Six strictly correlated electrons in a harmonic dot

In the continuous plane, six electrons have the angle-averaged density ρ of oscillator orbitals of unit length, with four internal states. By radial nodes and angular momentum, the occupations are 4 in (0, 0) and 2 in (0, 1). Pairs at distance d repel with w = 1/d. V is the least mean repulsion of any plan, a joint distribution of the 6 positions with density ρ.

Bounds on V and on integrals are rounded outwards (lower ones down, upper ones up), and percentages come from the printed numbers unless stated otherwise. The tangent's constant term is rounded down.

For a closed-form bound, project each position stereographically to a unit vector X in three dimensions, with r = 0.91 on the equator. Then 1/d = cc′/|X − X′| for c² = 1.82/(0.8281 + r²). By its tangent in |X − X′|² near 1.55², 1/|X − X′| is at least 0.6991 + 0.2685 X·X′. The pair sums are squares of Σc and ΣcX less self-terms, and a mean square is at least the squared mean. With ∫ρc ≥ 6.081, ∫ρc² ≤ 6.524 and |∫ρcX| ≥ 0.60, this gives V ≥ ½[0.6991(6.081² − 6.524) + 0.2685(0.60² − 6.524)] ≥ 9.8.

Upper bounds. The mean number N(r) within r is 1, 2, … at r = 0.518, 0.764, 0.987, 1.23, 1.54. Cut ρ into 2400 thin annuli of equal weight, deal them into 400 equally likely configurations, optimize each one's angles and rotate it at random. Placing electrons at N(r) = t, 1 + t, 2 + t, … for 0 < t < 1 gives V ≤ 10.3715, the zigzag t, 2 − t, 2 + t, 4 − t, 4 + t, … gives 10.2918, and annealing the deal gives 10.2613 (5 s).

Lower bounds. Suppose w ≥ g = u(r) + u(r′) + Σ_{l≤L} K_l(r, r′) cos lθ at all radii and mutual angles θ, where each kernel K_l is positive semidefinite. Summed over all pairs and self-pairs, its term is a sum of squared multipole moments, which average at least those of ρ (zero for l > 0). So V ≥ 5∫ρu + ½∬ρρK₀ − ½Σ∫ρK_l(r, r). A semidefinite program finds g in 18 radial splines, and interval arithmetic checks it everywhere, lowering it slightly where needed. Gaps to the best plan are relative to its repulsion:
L | unknowns | V ≥ | gap | time | g at r = r′ = 0.99
0 | 171 | 8.0879 | 21% | 6 s | 0.505
1 | 342 | 9.8210 | 4.3% | 6 s | 0.705 + 0.265 cos θ
2 | 513 | 10.2039 | 0.56% | 6 s | 0.807 + 0.398 cos θ + 0.096 cos 2θ
3 | 684 | 10.2477 | 0.13% | 6 s | 0.856 + 0.470 cos θ + 0.147 cos 2θ + 0.030 cos 3θ
4 | 855 | 10.2478 | 0.13% | 9 s | 0.856 + 0.470 cos θ + 0.147 cos 2θ + 0.030 cos 3θ
Terms of g under 0.0005 in size are left out.

So 10.2478 ≤ V ≤ 10.2613. What follows is uncertified. In the best plan, multipole fluctuations account for 16% of the unrounded gap (l = 0), 17% (l = 1), 5% (l = 2) and 2% (l = 3). The rest is any other l, w − g on the plan's pairs, and discretization.

The bound's derivative approximates the Kantorovich potential v = δV/δρ; a trap −v would balance the repulsion. The last three columns are averages over the best plan, for an electron at r and for the count within r:
r | N(r) | ρ | v − v(2.1) | r² × outward force | distance to nearest neighbour | count's variance
0.23 | 0.21 | 1.2 | 3.00 | 0.04 | 0.99 | 0.17
0.4 | 0.61 | 1.2 | 2.82 | 0.22 | 0.97 | 0.24
0.55 | 1.12 | 1.1 | 2.58 | 0.52 | 0.97 | 0.11
0.69 | 1.68 | 0.98 | 2.32 | 0.92 | 1.0 | 0.33
0.81 | 2.21 | 0.88 | 2.08 | 1.32 | 1.0 | 0.69
0.93 | 2.75 | 0.77 | 1.83 | 1.85 | 1.0 | 0.43
1 | 3.06 | 0.70 | 1.69 | 2.10 | 1.1 | 0.28
1.2 | 3.90 | 0.52 | 1.29 | 2.78 | 1.1 | 0.41
1.3 | 4.27 | 0.43 | 1.10 | 3.06 | 1.1 | 0.44
1.5 | 4.89 | 0.29 | 0.762 | 3.54 | 1.2 | 0.60
1.7 | 5.35 | 0.17 | 0.468 | 3.92 | 1.4 | 0.24
2.1 | 5.82 | 0.050 | 0 | 4.43 | 1.6 | 0.15

How closely the rounded series for g follow w at r = r′ = 0.99:
θ | w | L = 1 | L = 2 | L = 4
15° | 3.869 | 0.961 | 1.275 | 1.459
30° | 1.951 | 0.934 | 1.200 | 1.337
45° | 1.320 | 0.892 | 1.088 | 1.167
60° | 1.010 | 0.838 | 0.958 | 0.988
75° | 0.830 | 0.774 | 0.827 | 0.829
90° | 0.714 | 0.705 | 0.711 | 0.709
105° | 0.637 | 0.636 | 0.621 | 0.628
120° | 0.583 | 0.573 | 0.560 | 0.578
150° | 0.523 | 0.476 | 0.510 | 0.522
180° | 0.505 | 0.440 | 0.505 | 0.503

Each program's dual is a relaxed pair distribution. In any plan 6 + 2⟨Σ_{i<j} cos lθ⟩ is a mean square, but these distributions need to keep it nonnegative only for l ≤ L:
l | L = 1 | L = 2 | L = 4 | plan
1 | 0.3 | 0.3 | 0.3 | 0.2
2 | −17 | 1.2 | 1.5 | 1.4
3 | 20 | −11 | 0.4 | 0.3
4 | 18 | 24 | 6 | 7
5 | −7 | 1.3 | 11 | 5
6 | 2.9 | 10 | 7 | 10

Some of the plan's configurations, as radii and angles from the outermost, with their repulsion before rounding:
1.3 at 0°, 1.2 at 75°, 0.99 at 289°, 0.97 at 217°, 0.94 at 145°, 0.16 at 28°: repulsion 10.9
2.4 at 0°, 1.3 at 144°, 1.1 at 241°, 0.85 at 60°, 0.72 at 324°, 0.28 at 172°: repulsion 9.87
2.0 at 0°, 1.5 at 146°, 1.1 at 245°, 0.83 at 65°, 0.63 at 325°, 0.36 at 171°: repulsion 10.0
1.8 at 0°, 1.6 at 144°, 1.1 at 248°, 0.81 at 68°, 0.56 at 325°, 0.43 at 174°: repulsion 10.1
1.7 at 0°, 1.6 at 135°, 1.2 at 246°, 0.75 at 66°, 0.55 at 317°, 0.49 at 176°: repulsion 10.1